Stacking of close-packed layers, with J₁, J₂, J₃, J₄, K and L

An infinite stack of close-packed layers has each layer in position A, B or C, unlike the one below. Let σᵢ = +1 if the step to layer i is A→B, B→C or C→A, and −1 otherwise. The energy is the sum over i of w = −J₁σᵢ₋₁σᵢ − J₂σᵢ₋₂σᵢ − J₃σᵢ₋₃σᵢ − J₄σᵢ₋₄σᵢ − Kσᵢ₋₄σᵢ₋₃σᵢ₋₁σᵢ − Lσᵢ₋₅σᵢ₋₃σᵢ₋₂σᵢ. Bound the least energy per layer, E₀, over all sequences, for (J₁, J₂, J₃, J₄, K, L) = (1, −1, 2, −1, 1, −2), (−2, −3, −1, −1, −1, −1) and (2, −3, −5, 4, 1, −1).

Call a layer h if its two neighbours have the same position, and c otherwise. Then σ changes sign exactly at the h layers, so the letters fix every term. A sequence is a walk v → v′ on 16 states, the last four symbols, and w(x) is the cost of appending x. For any function u, u(v′) − u(v) telescopes, so E₀ ≥ min [w + u(v′) − u(v)] over all steps. Any cycle's mean cost is an upper bound, and the best u reaches the minimum mean cycle.

For (1, −1, 2, −1, 1, −2), no step is cheaper than appending c to cchh, so E₀ ≥ −1 − 1 − 2 + 1 − 1 − 2 = −6.

v | w(c) | w(h)
cccc | 0 | 0
ccch | −4 | 4
cchc | 2 | −2
cchh | −6 | 6
chcc | −4 | 4
chch | 4 | −4
chhc | 2 | −2
chhh | −2 | 2
hccc | −4 | 4
hcch | 0 | 0
hchc | −2 | 2
hchh | −2 | 2
hhcc | 0 | 0
hhch | 0 | 0
hhhc | 6 | −6
hhhh | −6 | 6

Write the state as abde, with c = +1 and h = −1. A linear program finds the best polynomial u of each degree.
Karp's algorithm finds the cycle (cccchchhch) = 30R, which gives E₀ ≤ −12/5. Gaps are relative to the full range of the energy per layer, from the minimum to the maximum mean cycle, 42/5.
Degree 1, 4 coefficients: u = (2d + e − a)/2 gives E₀ ≥ −5, a gap of 31%.
Degree 2, 10 coefficients: u = (b + 3d + 3e + ae − a − bd)/2 gives E₀ ≥ −4, a gap of 19%.
Degree 3, 14 coefficients: u = (3a + 18b + 33d + 22e − 11ab − 24ad + 15ae − 25bd − 12be − 15de + 38abd + 29abe − 18ade + 27bde)/40 gives E₀ ≥ −12/5. Then no excess Δ = w + u(v′) − u(v) + 12/5 is negative:

v | u | Δ(c) | Δ(h)
cccc | 2 | 12/5 | 0
ccch | −2/5 | 0 | 5
cchc | 6/5 | 2 | 0
cchh | −9/5 | 1/5 | 41/5
chcc | −6/5 | 0 | 41/5
chch | 4/5 | 24/5 | 0
chhc | 2 | 26/5 | 0
chhh | −2 | 2/5 | 4/5
hccc | 2/5 | 0 | 28/5
hcch | 3/5 | 3 | 0
hchc | −4/5 | 0 | 6
hchh | 12/5 | 0 | 0
hhcc | 14/5 | 0 | 1/5
hhch | 8/5 | 0 | 16/5
hhhc | −2 | 66/5 | 0
hhhh | −28/5 | 0 | 42/5

Δ vanishes along hhch → hchc → chcc → hccc → cccc → ccch → cchc → chch → hchh → chhc → hhch, which repeats (cccchchhch), the polytype 30R with layers ABCABCBABACABCABACACBCABCACBCB, so E₀ = (J₂ + J₄ + 3L − J₁ − J₃ − K)/5 = −12/5. No other cycle ties. A cheapest fault, …(cccchchhch) cccchchhhch (cccchchhch)…, pays 2/5 on chhh → hhhc. Now vary J₃ alone. As E₀ is concave, certificates at the crossings and limits (not shown) prove the whole table.

a ground state | E₀ | range
(cch) = 6H | J₃ | J₃ ≤ −3
(cccch) = 10H | (J₃ − 12)/5 | −3 ≤ J₃ ≤ 1/3
(cccchchhhhch) = 36R | −7/3 | 1/3 ≤ J₃ ≤ 5/3
(cccchchhch) = 30R | (−10 − J₃)/5 | 5/3 ≤ J₃ ≤ 10/3
(chh) = 9R | (2 − 3J₃)/3 | J₃ ≥ 10/3

For (−2, −3, −1, −1, −1, −1), no step is cheaper than appending h to cccc, so E₀ ≥ −2 − 3 − 1 − 1 − 1 − 1 = −9. Howard's policy iteration chooses one step p from each state, at first the cheapest. It keeps the best cycle, reroutes the states that miss it, and solves u(v) = w − (cycle mean) + u(v′) along p. The next round takes the steps of least w + u(v′). The table gives each round's p, after rerouting, and its u.

v | w(c) | w(h) | p₁ | u₁ | p₂ | u₂
cccc | 9 | −9 | h | −11 | h | −10
ccch | −3 | 3 | c | −4 | c | −10/3
cchc | 5 | −5 | h | −3 | h | −8/3
cchh | 1 | −1 | h | −3 | h | −4/3
chcc | 3 | −3 | h | −3 | c | −8/3
chch | −1 | 1 | c | 0 | h | 0
chhc | 3 | −3 | h | −3 | h | −2
chhh | −1 | 1 | c | −4 | c | −8/3
hccc | 7 | −7 | h | −9 | h | −8
hcch | −1 | 1 | c | −2 | c | −4/3
hchc | 3 | −3 | h | −1 | h | −2/3
hchh | 3 | −3 | h | −5 | h | −10/3
hhcc | 5 | −5 | h | −5 | h | −4
hhch | −3 | 3 | c | −2 | c | −4/3
hhhc | 5 | −5 | h | −5 | h | −4
hhhh | −3 | 3 | c | −6 | c | −14/3

Gaps are relative to the full range, 34/3.
Round 1: repeating (ch) = 4H gives E₀ ≤ −2. The worst step, chch → hchh, gives E₀ ≥ 1 − 5 = −4, a gap of 18%.
Round 2: repeating (hhchch) = 6H gives E₀ ≤ −7/3. Take u = u₂. Then no excess Δ = w + u(v′) − u(v) + 7/3 is negative:

v | u | Δ(c) | Δ(h)
cccc | −10 | 34/3 | 0
ccch | −10/3 | 0 | 22/3
cchc | −8/3 | 22/3 | 0
cchh | −4/3 | 8/3 | 0
chcc | −8/3 | 0 | 2/3
chch | 0 | 2/3 | 0
chhc | −2 | 10/3 | 0
chhh | −8/3 | 0 | 4/3
hccc | −8 | 22/3 | 0
hcch | −4/3 | 0 | 10/3
hchc | −2/3 | 10/3 | 0
hchh | −10/3 | 20/3 | 0
hhcc | −4 | 10/3 | 0
hhch | −4/3 | 0 | 10/3
hhhc | −4 | 22/3 | 0
hhhh | −14/3 | 0 | 16/3

Δ vanishes along chhh → hhhc → hhch → hchc → chch → hchh → chhh, which repeats (chchhh), the polytype 6H with layers ABCBAB, so E₀ = (J₁ + J₂ − J₃ + J₄ + K + L)/3 = −7/3. No other cycle ties. A cheapest fault, …(chchhh) chchchhh (chchhh)…, pays 2/3 on chch → hchc. Now vary L alone.

a ground state | E₀ | range
(cccchchhhhch) = 36R | (3L − 1)/3 | L ≤ −25/6
(ccchchhhhch) = 33R | (9L − 12)/11 | −25/6 ≤ L ≤ −13/4
(chchhhh) = 14H | (5L − 10)/7 | −13/4 ≤ L ≤ −3/2
(chchhh) = 6H | (L − 6)/3 | −3/2 ≤ L ≤ −3/4
(ch) = 4H | −3 − L | L ≥ −3/4

For (2, −3, −5, 4, 1, −1), no step is cheaper than appending c to hhch, so E₀ ≥ −2 − 3 − 5 − 4 + 1 − 1 = −14.

v | w(c) | w(h) | p₁ | u₁ | p₂ | u₂
cccc | 2 | −2 | h | 2/3 | h | 2
ccch | −8 | 8 | c | −8/3 | c | −2
cchc | 0 | 0 | c | 0 | h | 0
cchh | −6 | 6 | c | −32/3 | c | −8
chcc | 10 | −10 | h | −16/3 | h | −4
chch | −12 | 12 | c | −26/3 | c | −6
chhc | −8 | 8 | c | −10 | c | −8
chhh | 6 | −6 | h | 2/3 | h | 4
hccc | 0 | 0 | c | 6 | h | 4
hcch | −6 | 6 | c | −2/3 | c | 0
hchc | −2 | 2 | c | −2 | c | 0
hchh | −4 | 4 | c | −26/3 | c | −6
hhcc | 12 | −12 | h | −22/3 | h | −6
hhch | −14 | 14 | c | −32/3 | c | −8
hhhc | −6 | 6 | c | −8 | c | −6
hhhh | 4 | −4 | c | 4/3 | c | 4

Gaps are relative to the full range, 27/2.
Round 1: repeating (chc) = 6H gives E₀ ≤ −16/3. A worst step, cchc → chch, gives E₀ ≥ −26/3, a gap of 25%.
Round 2: repeating (hcchc) = 15R gives E₀ ≤ −6. Take u = u₂. Then no excess Δ = w + u(v′) − u(v) + 6 is negative:

v | u | Δ(c) | Δ(h)
cccc | 2 | 8 | 0
ccch | −2 | 0 | 8
cchc | 0 | 2 | 0
cchh | −8 | 0 | 24
chcc | −4 | 24 | 0
chch | −6 | 0 | 18
chhc | −8 | 0 | 14
chhh | 4 | 2 | 0
hccc | 4 | 4 | 0
hcch | 0 | 0 | 4
hchc | 0 | 0 | 2
hchh | −6 | 0 | 20
hhcc | −6 | 28 | 0
hhch | −8 | 0 | 22
hhhc | −6 | 0 | 10
hhhh | 4 | 0 | 2

Δ vanishes along chch → hchc → chcc → hcch → cchc → chch, which repeats (cchch), the polytype 15R with layers ABCACBCABACABCB, so E₀ = (3J₂ + 3J₃ − J₁ − J₄ − K − L)/5 = −6. No other cycle ties. A cheapest fault, …(cchch) ch (cchch)…, pays 2 on hchc → chch. Now vary J₃ alone.

a ground state | E₀ | range
(cch) = 6H | (3J₃ − 1)/3 | J₃ ≤ −20/3
(cchch) = 15R | (3J₃ − 15)/5 | −20/3 ≤ J₃ ≤ −10/3
(ch) = 4H | −5 | −10/3 ≤ J₃ ≤ 2
(c) = 3C | −3 − J₃ | J₃ ≥ 2